Bounds on the magnetization of the Hubbard model on the chain at n = 1

Spin-½ electrons move on an infinite one-dimensional lattice. The bonds are j–(j+1). Each site has two bonds.

  H = −Σ_bonds t T_ij + Σ_sites (U/2) q_i²,

with T_ij = Σ_σ (c†_iσ c_jσ + h.c.) and q_i = n_i − 1. Here t = 1 and U = 1. There is n = 1 electron per site. Let m be twice the total Sᶻ per site, and e(m) the lowest energy per site at that m. How large can m be in a ground state, with and without a field term −b m?

Bounds are rounded outwards (lower ones down, upper ones up), the lines' intercepts down and trial values Φ up; a tiny safety margin can shift even round values. Percentages come from the printed numbers, and the percentage of saturation is rounded up.

Lower bounds come from Anderson's argument. In a symmetry-averaged state equivalent terms have equal means, so one cell of H − 2bSᶻ has the same mean as any cluster operator h with the same total coefficient for each type of term. That mean is at least the lowest level of h over all particle numbers. The coefficients are optimized on the sites 0 1 2 3, and then on 0 1 2 3 4 5 6, there with T_ij and S_i·S_j allowed on further pairs (S_i the spin at i), in 2 s a point. Upper bounds are from matrix-product states of bond dimension up to 56. The gap between the two is given relative to the energy 1.0397 that the lowest trial state gains over uncorrelated sites, filled at random so as to minimize just the on-site terms. These have energy 0.

At m = 1/5, with sites numbered from 1 as listed, the coefficients on four sites, at b = 0.67, round to
  h = −0.55(T_12 + T_34)/2 − 0.45 T_23 − 0.01(q_1² + q_4²)/2 + 0.51(q_2² + q_3²)/2 − 0.4(Sᶻ_1 + Sᶻ_4)/2 − 0.94(Sᶻ_2 + Sᶻ_3)/2.
With 0, 1, 2, … electrons the lowest levels are about 0.50, −0.52, −0.94, −1.206, −1.209, −1.206, −0.94, −0.52, 0.50. The proved minimum gives e ≥ −1.2087 + 0.67 × 0.2 = −1.0747. A separate certificate, not shown, has less rounded coefficients, and its own minimum over all particle numbers gives −1.0729.

At m = 2/3, the coefficients on four sites, at b = 1.65, round to
  h = −0.5(T_12 + T_34)/2 − 0.5 T_23 + 0.05(q_1² + q_4²)/2 + 0.45(q_2² + q_3²)/2 − 0.83(Sᶻ_1 + Sᶻ_4)/2 − 2.47(Sᶻ_2 + Sᶻ_3)/2.
The levels are about 0.50, −0.90, −1.44, −1.618, −1.650, −1.618, −1.44, −0.90, 0.50. The proved minimum gives e ≥ −1.6501 + 1.65 × 2/3 = −0.5501. A separate certificate with less rounded coefficients gives −0.5490.

The table's other lower bounds, including all those on 7 sites, come from separate certificates that are not shown. Unless stated otherwise, what follows uses the better lower bound in each row. Full polarization is m = 1. Each certificate holds at every m, as a line of slope b below e(m).
m | lower bound, 4 sites | lower bound, 7 sites | upper bound | gap | the better bound's line
0 | −1.1809 | −1.0740 | −1.0397 | 3.3% | −1.074
1/5 | −1.0729 | −1.0224 | −0.9861 | 3.5% | −1.15 + 0.638m
1/3 | −0.9737 | −0.9239 | −0.8941 | 2.9% | −1.2016 + 0.833m
1/2 | −0.8233 | −0.7484 | −0.7241 | 2.3% | −1.3954 + 1.294m
3/5 | −0.6587 | −0.6155 | −0.5981 | 1.7% | −1.4321 + 1.361m
2/3 | −0.5490 | −0.5236 | −0.5063 | 1.7% | −1.4556 + 1.398m
The fully polarized state is a single product state, with e(1) = 0 exactly.

Without a field, no line may lie above a trial energy at the ground state's m. Here the state with m = 0 reaches −1.0397, so m ≤ (−1.0397 + 1.1500)/0.638 ≤ 0.18. That is 18% of saturation at most. The lattice is bipartite with equal sublattices and half filled, so by Lieb's theorem finite periodic samples of even length have singlet ground states. By convexity and spin reversal e(0) is the minimum, so full polarization costs at least 0.0000 + 1.0397 = 1.0397 and at most 0.0000 + 1.0740 = 1.074 per site. To beat the state with m = 2/3, saturation needs b ≥ (0.0000 + 0.5063)/(1/3) ≥ 1.518.

In a field, m minimizes e − bm. A line a + sm and a trial value Φ of e − bm then require a + (s − b)m ≤ Φ.
  At b = 0.3 the state with m = 1/5 reaches −1.0461, so m ≤ (−1.0461 + 1.2016)/(0.833 − 0.3) ≤ 0.30.
  At b = 0.6 the state with m = 1/5 reaches −1.1061, so m ≥ (−1.1061 + 1.0740)/(0 − 0.6) ≥ 0.05 and m ≤ (−1.1061 + 1.2016)/(0.833 − 0.6) ≤ 0.41.
  At b = 0.8 the state with m = 1/3 reaches −1.1607, so m ≥ (−1.1607 + 1.0740)/(0 − 0.8) ≥ 0.10 and m ≤ (−1.1607 + 1.3954)/(1.294 − 0.8) ≤ 0.48.
  At b = 1.1 the state with m = 1/2 reaches −1.2741, so m ≥ (−1.2741 + 1.2016)/(0.833 − 1.1) ≥ 0.27 and m ≤ (−1.2741 + 1.4321)/(1.361 − 1.1) ≤ 0.61.

Convexity also brackets the field that holds a given m between chords:
  m = 1/5: b ≥ (−1.0224 + 1.0397)/0.2 ≥ 0.08 and b ≤ (−0.8941 + 1.0224)/(2/15) ≤ 0.97
  m = 1/3: b ≥ (−0.9239 + 0.9861)/(2/15) ≥ 0.46 and b ≤ (−0.7241 + 0.9239)/(1/6) ≤ 1.20
  m = 1/2: b ≥ (−0.7484 + 0.8941)/(1/6) ≥ 0.87 and b ≤ (−0.5063 + 0.7484)/(1/6) ≤ 1.46
  m = 3/5: b ≥ (−0.6155 + 0.7241)/0.1 ≥ 1.08 and b ≤ (0.0000 + 0.6155)/0.4 ≤ 1.54
  m = 2/3: b ≥ (−0.5236 + 0.7241)/(1/6) ≥ 1.20 and b ≤ (0.0000 + 0.5236)/(1/3) ≤ 1.58